Slicing a valley into transverse oscillators

A particle in two dimensions has H = −∇² + V with V = x⁴/2 + (x² + 1/2)²(y − x)² (ħ²/2m = 1). E₀ is its lowest energy. Bound E₀ from below by solving for y at fixed x, and from above by a trial state.

Bounds are rounded outwards (lower ones down, upper ones up). Gaps and percentages come from the rounded numbers as printed.

At fixed x the y oscillator has energy at least x² + 1/2. So E₀ is at least the lowest level of a particle on the line, for which now V = x⁴/2 + x² + 1/2. Its ground state is even, so work on x > 0. For real W(x), integrating ‖ψ′ + Wψ‖² by parts gives H = A†A + U, with A = d/dx + W and U = V + W′ − W² (W(0) = 0 leaves no boundary term). As A†A ≥ 0, E₀ ≥ inf U, and a number lies under U if the difference can be written with no negative term.

With W = ax, U = x⁴/2 + (1 − a²)x² + a + 1/2, and inf U is largest near a = 1.19. For W = 5x/4,
  W′ = 5/4 and W² = 25x²/16
  U = x⁴/2 − 9x²/16 + 7/4
  U − 19/12 = x⁴/2 − 9x²/16 + 1/6 = (1/2)(x² − 9/16)² + 13/1536 ≥ 0
so E₀ ≥ 19/12 > 1.58.

With W = bx² + ax, U = (1/2 − b²)x⁴ − 2abx³ + (1 − a²)x² + 2bx + a + 1/2, and inf U is largest near a = 1.18 and b = 0.164. For W = x²/6 + 7x/6,
  W′ = x/3 + 7/6 and W² = x⁴/36 + 7x³/18 + 49x²/36
  U = 17x⁴/36 − 7x³/18 − 13x²/36 + x/3 + 5/3
  U − 5/3 = 17x⁴/36 − 7x³/18 − 13x²/36 + x/3 = (17/36)x²(x − 1)² + (5/9)x(x − 3/4)² + x/48 ≥ 0
so E₀ ≥ 5/3 > 1.66.

Upper bound, in the plane. Under ψ², let x and y − κx be independent Gaussians with variances α and β, and means 0. The Gaussian has ⟨H⟩ = 1/(4α) + 1/(4β) + κ²/(4β) + 3α²/2 + β(3α² + α + 1/4) + (1 − κ)²(15α³ + 3α² + α/4), and α = 1/4, β = 3/4 and κ = 1/2 give E₀ ≤ 1 + 1/3 + 1/12 + 3/32 + 33/64 + 31/256 = 1649/768 < 2.15.

So 1.66 ≤ E₀ ≤ 2.15, a gap of 24% of the zero-point energy. Numerically (uncertified) E₀ ≈ 2.048. On the same scale the lower bounds 1.58 and 1.66 miss it by 23% and 19%, and the upper by 5.0%. The problem on the line has its level near 1.742, so slicing causes 79% of the best lower bound's miss.